Concavity in a coupling for the quantum Fredrickson–Andersen model on a star with three arms

The bonds ⟨ij⟩ are 1–2, 1–3, 1–4. Each site is 0 or 1 (excited, at energy δ), and at least one is excited. A site flips with amplitude −g times its number of excited neighbours. Bound the lowest eigenvalue E(δ) over the whole range given, and at its midpoint the ground-state mean O of dH/dδ, which is the number of excited sites.
  (a) g = 1; 10 ≤ δ ≤ 14
  (b) g = 3 on site 1 and 1 elsewhere; 3 ≤ δ ≤ 5
  (c) g = 2 on site 1 and 3 elsewhere; 7 ≤ δ ≤ 9

Bounds are rounded outwards (lower ones down, upper ones up). Percentages come from the rounded numbers as printed.

(a) No off-diagonal element is positive, so by Perron–Frobenius some ground state is nonnegative and has every symmetry. Up to the site permutations (2 3 4) and (2 3), the amplitudes (with their weights) are ψ₁ on 1000 (1), ψ₂ on 0100 (3), ψ₃ on 1100 (3), ψ₄ on 0110 (3), ψ₅ on 1110 (3), ψ₆ on 0111 (1), ψ₇ on 1111 (1). The weight w counts the configurations that share an amplitude. H is symmetric for the squared norm Σ wψ², and ⟨H⟩ = Σ wψ(Hψ)/Σ wψ². On the amplitudes, H acts as
  (Hψ)₁ = δψ₁ − 3ψ₃
  (Hψ)₂ = δψ₂ − ψ₃
  (Hψ)₃ = −ψ₁ − ψ₂ + 2δψ₃ − 2ψ₅
  (Hψ)₄ = 2δψ₄ − 2ψ₅
  (Hψ)₅ = −2ψ₃ − 2ψ₄ + 3δψ₅ − ψ₇
  (Hψ)₆ = 3δψ₆ − 3ψ₇
  (Hψ)₇ = −3ψ₅ − 3ψ₆ + 4δψ₇

For any positive ψ, the lowest level is a weighted average of the entry-by-entry ratios Hψ/ψ, as the overlap of ψ with that nonnegative ground state shows. So the least ratio is a lower bound (Barta). Barta's bound at the two ends:
  at δ = 10, ψ = (45, 15, 6, 1, 1, 1, 1) gives Hψ = (432, 144, 58, 18, 15, 27, 34) and E ≥ 48/5 = 9.6
  at δ = 14, ψ = (41, 14, 4, 1, 1, 1, 1) gives Hψ = (562, 192, 55, 26, 31, 39, 50) and E ≥ 562/41 ≥ 13.70
A minimum of linear functions is concave, so in between E lies above the chord through these bounds: E ≥ −0.65 + 1.025δ.

The trial state (9, 3, 1, 0, 0, 0, 0) gives
  E ≤ [−27 − 9 − 36 + (81 + 27 + 6)δ]/(81 + 27 + 3) = (−72 + 114δ)/111,
so 11.650 ≤ E(12) ≤ 11.68. The midpoint's ground state is a trial state at both ends, so E(midpoint ± s) ≤ E(midpoint) ± sO. Thus (13.7 − 11.68)/2 ≤ O ≤ (11.68 − 9.6)/2, or 1.010 ≤ O ≤ 1.040. Numerically (uncertified) E(12) ≈ 11.671 and O ≈ 1.027, so the range is 2.9% of |O|.

(b) Now
  (Hψ)₁ = δψ₁ − 3ψ₃
  (Hψ)₂ = δψ₂ − 3ψ₃
  (Hψ)₃ = −ψ₁ − 3ψ₂ + 2δψ₃ − 2ψ₅
  (Hψ)₄ = 2δψ₄ − 6ψ₅
  (Hψ)₅ = −2ψ₃ − 6ψ₄ + 3δψ₅ − ψ₇
  (Hψ)₆ = 3δψ₆ − 9ψ₇
  (Hψ)₇ = −3ψ₅ − 9ψ₆ + 4δψ₇

Barta's bound at the two ends:
  at δ = 3, ψ = (1, 1, 1, 1, 1, 1, 1) gives Hψ = (0, 0, 0, 0, 0, 0, 0) and E ≥ 0
  at δ = 5, ψ = (42, 42, 27, 8, 9, 4, 4) gives Hψ = (129, 129, 84, 26, 29, 24, 17) and E ≥ 43/14 ≥ 3.07
The chord gives E ≥ −4.605 + 1.535δ.

The trial state (13, 13, 10, 5, 5, 2, 2) gives
  E ≤ [−390 − 1170 − 1860 − 450 − 780 − 36 − 66 + (169 + 507 + 600 + 150 + 225 + 12 + 16)δ]/(169 + 507 + 300 + 75 + 75 + 4 + 4) = (−4752 + 1679δ)/1134,
so 1.535 ≤ E(4) ≤ 1.74. The ends then give (3.07 − 1.74) ≤ O ≤ (1.74), or 1.330 ≤ O ≤ 1.740. Numerically E(4) ≈ 1.729 and O ≈ 1.468, so the range is 28% of |O|.

(c) Now
  (Hψ)₁ = δψ₁ − 9ψ₃
  (Hψ)₂ = δψ₂ − 2ψ₃
  (Hψ)₃ = −3ψ₁ − 2ψ₂ + 2δψ₃ − 6ψ₅
  (Hψ)₄ = 2δψ₄ − 4ψ₅
  (Hψ)₅ = −6ψ₃ − 4ψ₄ + 3δψ₅ − 3ψ₇
  (Hψ)₆ = 3δψ₆ − 6ψ₇
  (Hψ)₇ = −9ψ₅ − 6ψ₆ + 4δψ₇

Barta's bound at the two ends:
  at δ = 7, ψ = (53, 12, 22, 4, 9, 2, 4) gives Hψ = (173, 40, 71, 20, 29, 18, 19) and E ≥ 29/9 ≥ 3.22
  at δ = 9, ψ = (58, 13, 20, 3, 7, 1, 3) gives Hψ = (342, 77, 118, 26, 48, 9, 39) and E ≥ 171/29 ≥ 5.89
The chord gives E ≥ −6.125 + 1.335δ.

The trial state (14, 3, 5, 1, 2, 0, 1) gives
  E ≤ [−630 − 90 − 900 − 24 − 222 − 18 + (196 + 27 + 150 + 6 + 36 + 4)δ]/(196 + 27 + 75 + 3 + 12 + 1) = (−1884 + 419δ)/314,
so 4.555 ≤ E(8) ≤ 4.68. The ends then give (5.89 − 4.68) ≤ O ≤ (4.68 − 3.22), or 1.210 ≤ O ≤ 1.460. Numerically E(8) ≈ 4.641 and O ≈ 1.330, so the range is 19% of |O|.